The saturation field of the Hubbard model on a chain with four-rings and four sites per cell

Spin-½ electrons move on an infinite one-dimensional lattice with sites A, B, C and D in each cell. Each cell's bonds, with the far end's cell offset in brackets, are of three types:
  α: A–B, A–C, B–D, C–D
  β: A–A(1), D–D(1)
  γ: B–C(1)
Coordination numbers are 4 for A and D, and 3 for B and C.

  H = −Σ_bonds t T_ij + Σ_sites U d_i,

with T_ij = Σ_σ (c†_iσ c_jσ + h.c.), n_i = n_i↑ + n_i↓ and d_i = n_i↑ n_i↓. Here t = 1 and U = 3. There is n = 1 electron per site. A field adds −ω times the total Sᶻ. What is the least ω = ω_c at which the state with all spins up is a ground state?

Bounds are rounded outwards (lower ones down, upper ones up), and Lanczos's values of Δ up. Percentages come from the printed bounds.

A lower bound on ω_c. The polarized state cannot hop, and is an eigenstate of H with energy 0 per site. If one flipped spin changes H by Δ, a dilute gas of them wins for ω < −Δ. Apply 3 S⁻_A − 2 S⁻_B − 2 S⁻_C + 3 S⁻_D, summed over the cells R with phase exp(ikR) at k = π. Lanczos's recursion from this state has the diagonal elements 0, 3, 30927/10313, ≈3.0094, ≈2.9605 and squared couplings 188/13, 10313/611, ≈14.979, ≈11.899. Numbers marked ≈ are rounded from exact fractions, which the later steps use. Two vectors give Δ = 1.5 − √(2.25 + 188/13) ≤ −2.5879, and further ones −3.5900, −4.0308 and −4.1984.
A larger basis has every configuration, up to translation, that H reaches in a few steps from a flip within one site. With 136 of them, the lowest Δ is about −2.371 at k = 0, −2.709 at π/6, −3.139 at π/3, −3.581 at π/2, −3.956 at 2π/3, −4.204 at 5π/6 and −4.291 at π. At k = π the proved bounds are:
steps | configurations | ω_c is at least
1 | 18 | 2.5892
2 | 42 | 3.5962
3 | 72 | 4.0597
4 | 104 | 4.2326
6 | 168 | 4.3138
9 | 264 | 4.3293
12 | 360 | 4.3308
The flip can also fall apart. A hole at k = π changes H by at most −3.5615, and a distant down electron at k = 0 by at most −0.5615, so ω_c ≥ 4.123, which is no better.

An upper bound. Spread the terms of one cell of H − ωSᶻ − μ Σ n_i over equivalent places in a cluster operator h, or in several (I, II, …). The whole is then a positive sum of symmetric copies of these, so if all spins up is lowest in each, it is an exact ground state. The table has the least ω for which this was proved, with each type of term's total shared equally and with the shares optimized. In equal sharing, each of several clusters counts once for every symmetric copy that it has per cell. The equivalent sites are A ~ D and B ~ C. Sites are named by position, so B1 is site B of cell 1.
row | sites | bonds | equal weights | optimized | excess over 4.3308 | seconds
(a) | B0 C1; A0 B0; A0 A1 | 1γ; 1α; 1β | 6.640 | 5.729 | 32% | <0.1
(b) | A0 B0 C1; A0 B0 A1 | 1α 1γ; 1α 1β | 6.791 | 5.319 | 23% | 0.2
(c) | A0 B0 A1 C1 | 2α 1β 1γ | 5.157 | 5.157 | 19% | <0.1
(d) | A0 B0 D0 A1 C1 | 3α 1β 1γ | 6.150 | 4.958 | 14% | 0.2
(e) | A0 B0 D0 A1 C1 D1 | 4α 2β 1γ | 4.868 | 4.868 | 12% | 0.4
(f) | A0 B0 C0 D0 A1 C1 D1 | 6α 2β 1γ | 4.971 | 4.803 | 11% | 2

Row (a), with sites numbered from 1 as listed, has bonds γ 12 in I, α 12 in II and β 12 in III. At ω = 5.73 and μ = 1.447, take
  h on I = −T_12 + 0.371(d_1 + d_2)/2 − 0.169(n_1 + n_2)/2 − 3.82(Sᶻ_1 + Sᶻ_2)/2.
  h on II = −4 T_12 + 0.556 d_1 + 5.629 d_2 − 0.188 n_1 − 2.725 n_2 − 5.73 Sᶻ_1 − 7.64 Sᶻ_2.
  h on III = −2 T_12 + 5.444(d_1 + d_2)/2 − 2.706(n_1 + n_2)/2 − 5.73(Sᶻ_1 + Sᶻ_2)/2.
All spins up has −2.079, −9.598 and −5.571. With Sᶻ lower by ½, 1, 3/2, … the lowest levels exceed that by about 0.04, 0.0006, 1.95, 3.82 on I; 0.43, 0.002, 7.41, 13.37 on II; 0.79, 0.0008, 3.65, 5.73 on III. So ω_c ≤ 5.73. The table's 5.729 has a separate certificate, not shown, with less rounded coefficients.

Row (b) has bonds α 12, γ 23 in I and α 12, β 13 in II. At ω = 5.32 and μ = 1.5, take
  h on I = −0.275 T_12 − T_23 − 0.135 d_1 + 1.084 d_2 + 0.603 d_3 + 0.068 n_1 − 0.542 n_2 − 0.302 n_3 − 0.34 Sᶻ_1 − 2.183 Sᶻ_2 − 1.647 Sᶻ_3.
  h on II = −3.725 T_12 − 2 T_13 + 6.605 d_1 − 0.47 d_3 + 4.313 d_2 − 3.303 n_1 + 0.235 n_3 − 2.156 n_2 − 7.304 Sᶻ_1 − 2.996 Sᶻ_3 − 6.81 Sᶻ_2.
All spins up has −2.861 and −13.779. The levels exceed that by about 0.0004, 0.001, 0.27, 0.56, 2.60, 4.17 on I; 0.28, 0.0001, 2.16, 4.14, 11.99, 17.11 on II. So ω_c ≤ 5.32. The table's 5.319 has a separate certificate.

Row (d) has bonds α 12 23 45, β 14, γ 25. At ω = 4.96 and μ = 1.5, take
  h = −2.127 T_12 − 0.735 T_23 − 1.138 T_45 − 2 T_14 − T_25 + 3.702 d_1 − 0.423 d_3 + 2.721 d_4 + 4.156 d_2 + 1.844 d_5 − 1.851 n_1 + 0.212 n_3 − 1.361 n_4 − 2.078 n_2 − 0.922 n_5 − 5.091 Sᶻ_1 − 0.794 Sᶻ_3 − 4.035 Sᶻ_4 − 6.54 Sᶻ_2 − 3.38 Sᶻ_5.
All spins up has −15.92. The levels exceed that by about 0.001, 0.002, 0.25, 0.79, 3.26, 4.46, 7.93, 9.97, 15.67, 19.84. So ω_c ≤ 4.96. The table's 4.958 has a separate certificate.

Row (e) has bonds α 12 23 45 56, β 14 36, γ 25. At ω = 4.87 and μ = 1.5, take
  h = −4(T_12 + T_23 + T_45 + T_56)/4 − 2(T_14 + T_36)/2 − T_25 + 6(d_1 + d_3 + d_4 + d_6)/4 + 6(d_2 + d_5)/2 − 3(n_1 + n_3 + n_4 + n_6)/4 − 3(n_2 + n_5)/2 − 9.74(Sᶻ_1 + Sᶻ_3 + Sᶻ_4 + Sᶻ_6)/4 − 9.74(Sᶻ_2 + Sᶻ_5)/2.
All spins up has −15.74. The levels exceed that by about 0.23, 0.002, 0.70, 0.87, 2.57, 3.77, 5.89, 7.51, 10.41, 12.25, 16.35, 19.48. So ω_c ≤ 4.87. The table's 4.868 has a separate certificate.

Row (f) is best, and equal weights reach only 4.868. Result: 4.3308 ≤ ω_c ≤ 4.803. So no larger complex can lie more than 0.4722 per flip below the best of the trial states. The upper bound comes from row (f), by a separate certificate that is not shown.